Weighted clusters for the mixed-spin (1/2, 1) XXZ model on a partly triangle-decorated rutile net, J = (1, 0.8, 1, −0.4), Δ = −0.25

Spins 1/2 (A sites) and 1 (B and C sites) sit on the infinite rutile net with an extra site joined to both ends of each bond of one kind. Its 3D cell has ten sites (A1, A2, B1 to B4, C1 to C4), and B2(0,0,−1) is B2 shifted by (0,0,−1) cells. Each cell's 20 bonds form four symmetry classes:
class 1, J₁ = 1: A1–B1, A1–B4, A2–B2, A2–B3 (original bonds, making three-site paths)
class 2, J₂ = 0.8: A1–C2, A1–C3, A2–C1, A2–C4 (making three-site paths)
class 3, J₃ = 1: B1–C2, B2–C4, B3–C1, B4–C3 (making dimers)
class 4, J₄ = −0.4: A1–B2, A1–B2(0,0,−1), A1–B3(−1,1,0), A1–B3(−1,1,−1), A2–B1(0,−1,0), A2–B1(0,−1,1), A2–B4(1,0,0), A2–B4(1,0,1) (original bonds, making one-dimensional strands)
H = Σ J (SˣᵢSˣⱼ + SʸᵢSʸⱼ + Δ SᶻᵢSᶻⱼ) counts each bond once, with Δ = −0.25 and ħ = 1. Bound the ground-state energy per site, e.

Bounds are rounded outwards (lower ones down, upper ones up), and the levels in the term-by-term sum down; a tiny safety margin can shift even round values. Gaps and percentages come from the printed numbers.

Let t₁, t₂, t₃, t₄ be the means of ⟨SˣSˣ + SʸSʸ⟩ over each class and z₁, z₂, z₃, z₄ those of ⟨SᶻSᶻ⟩ over each class. Then e = 0.4 t₁ + 0.32 t₂ + 0.4 t₃ − 0.32 t₄ − 0.1 z₁ − 0.08 z₂ − 0.1 z₃ + 0.08 z₄. One bond splits by its total Sᶻ, with levels 0.0625 ± √(129/256), −0.125 in class 1; 0.05 ± √0.3225, −0.1 in class 2; 0.125 ± √2.015625, 0.25, −1, 1, −0.25 in class 3; −0.025 ± √0.080625, 0.05 in class 4. Term by term, e ≥ −(2/5) × 0.6474 − (2/5) × 0.5179 − (2/5) × 1.2948 − (4/5) × 0.309 > −1.2313.

Any state bounds e from above. These repeat a unit along the given cell vectors, perhaps with commuting or disjoint gates on top, so that interval arithmetic can evaluate them on the infinite lattice.
optimized unit | repeated by | e ≤
ten unentangled spins | (1,0,0) (0,1,0) (0,0,1) | −0.61 + 10⁻⁶
ten spins with 20 commuting gates exp(−iθSᶻSᶻ), one a bond, in local axes | (1,0,0) (0,1,0) (0,0,1) | −0.6542
one 10-site cluster | (1,0,0) (0,1,0) (0,0,1) | −0.6629
two 10-site clusters joined by four 3-site gates | (1,0,1) (1,0,−1) (0,1,1) | −0.6673

For Anderson's cluster bound, spread one cell's total couplings, 4 for t₁, 3.2 for t₂, 4 for t₃, −3.2 for t₄, −1 for z₁, −0.8 for z₂, −1 for z₃ and 0.8 for z₄, over the matching terms in a cluster, to make an operator W. Averaged over its symmetry copies, ⟨W⟩ = 10e in the ground state, so e ≥ λ/10 for its lowest eigenvalue λ. The weights can be tuned, and other terms added with weights that cancel over equivalent places, since neither changes that average. These are five of 29 clusters tried with tuned weights, each the best trade-off of bound and simplicity in its size range, except IV, picked as a weaker contrast:
I, B1 with its four neighbours: B1, A1, C2, A2(0,1,0), A2(0,1,−1)
II, B1 with its four neighbours and one further site: B1, A1, C2, A2(0,1,0), A2(0,1,−1), B4(1,1,0)
III, a class-4 square with four of its 16 neighbours: A1, B2, A1(0,0,1), B3(−1,1,0), C4, C1(−1,1,0), A2, A2(−1,1,0)
IV, A1 with four of its eight neighbours and four further sites: A1, B1, B4, C2, C3, A2(−1,0,0), A2(0,1,0), A2(−1,0,−1), A2(0,1,−1)
V, a class-4 square with four of its 16 neighbours and two further sites: A1, B2, A1(0,0,1), B3(−1,1,0), C4, C1(−1,1,0), A2, A2(−1,1,0), B3, B2(−1,1,0)

The table has certified lower bounds on e, with the number of free weights in brackets. The gap is from a row's best bound to the best trial state's energy, relative to that energy's magnitude, 0.6673.
cluster | sites | bonds by class | equal weights | tuned weights | added one- and two-site terms | added three-site terms | gap | seconds
I | 5 | 1+1+1+2 | −0.7125 | none free | none free | none free | 6.8% | <0.1
II | 6 | 1+1+1+4 | −0.7201 | −0.7066 (2) | −0.7061 (3) | −0.7061 (7) | 5.8% | 0.4
III | 8 | 2+2+2+4 | −0.7009 | none free | none free | none free | 5.0% | 0.3
IV | 9 | 2+2+2+4 | −0.7104 | none free | none free | none free | 6.5% | 0.3
V | 10 | 4+2+2+4 | −0.8312 | −0.6988 (2) | −0.6988 (3) | not run | 4.7% | 4
On V, tuned weights close 81% of the gap from −0.8312 and added one- and two-site terms none. The 8 sites of III beat the 9 of IV by 0.0095.

Number the sites of III from 1 to 8. Equal weights put 2 for t₁ on 2–7, 4–8; 1.6 for t₂ on 5–7, 6–8; 2 for t₃ on 2–5, 4–6; −0.8 for t₄ on 1–2, 1–4, 2–3, 3–4; −0.5 for z₁ on 2–7, 4–8; −0.4 for z₂ on 5–7, 6–8; −0.5 for z₃ on 2–5, 4–6; 0.2 for z₄ on 1–2, 1–4, 2–3, 3–4. For total Sᶻ = 0, 1, 2, 3, 4, W's lowest levels are −7.0086, −6.9481, −6.7089, −6.0597, −4.9939, and no other sector goes below the least of them. Interval Cholesky factorization proves W ≥ −7.0087, so e ≥ −0.7009.

The best lower bound is the table's entry for V with tuned weights, whose certificate isn't printed. So −0.6988 ≤ e ≤ −0.6673, which is 0.0573 to 0.0888 below the unentangled state's −0.61.
uncertified mean | optimum of cluster V | best trial state | difference × coefficient in e
t₁ | −0.4866 | −0.4554 | 0.0125
t₂ | 0.3513 | 0.3759 | 0.0079
t₃ | −1.1824 | −1.2150 | −0.0130
t₄ | 0.5254 | 0.4507 | 0.0239
z₁ | −0.1005 | −0.0519 | −0.0049
z₂ | 0.0672 | 0.0459 | 0.0017
z₃ | −0.2457 | −0.2497 | 0.0004
z₄ | −0.0588 | −0.0216 | 0.0030
The last column adds up to 0.0315, which is cluster V's gap.

Reusing cluster III, without added terms, at other values of Δ gives these bounds, beside some of its uncertified means:
Δ | e ≥ | z₁ | z₂ | z₃ | z₄
−0.85 | −0.8289 | 0.45 | 0.49 | 0.90 | −0.40
−0.65 | −0.6958 | 0.24 | 0.32 | 0.25 | −0.17
−0.45 | −0.6855 | −0.05 | 0.10 | −0.19 | −0.08
−0.05 | −0.7265 | −0.16 | 0.05 | −0.28 | −0.04
0.15 | −0.7587 | −0.18 | 0.06 | −0.32 | −0.02
0.55 | −0.8394 | −0.22 | 0.08 | −0.40 | 0.03
Used as a trial state at another Δ, the original ground state has energy e + (0.4 z₁ + 0.32 z₂ + 0.4 z₃ − 0.32 z₄)(Δ + 0.25), which can't be below that row's bound. Since e ≤ −0.6673, Δ = 0.55 gives 0.4 z₁ + 0.32 z₂ + 0.4 z₃ − 0.32 z₄ ≥ (−0.8394 + 0.6673)/0.8 ≥ −0.216 and Δ = −0.65 gives 0.4 z₁ + 0.32 z₂ + 0.4 z₃ − 0.32 z₄ ≤ (−0.6958 + 0.6673)/(−0.4) ≤ 0.072.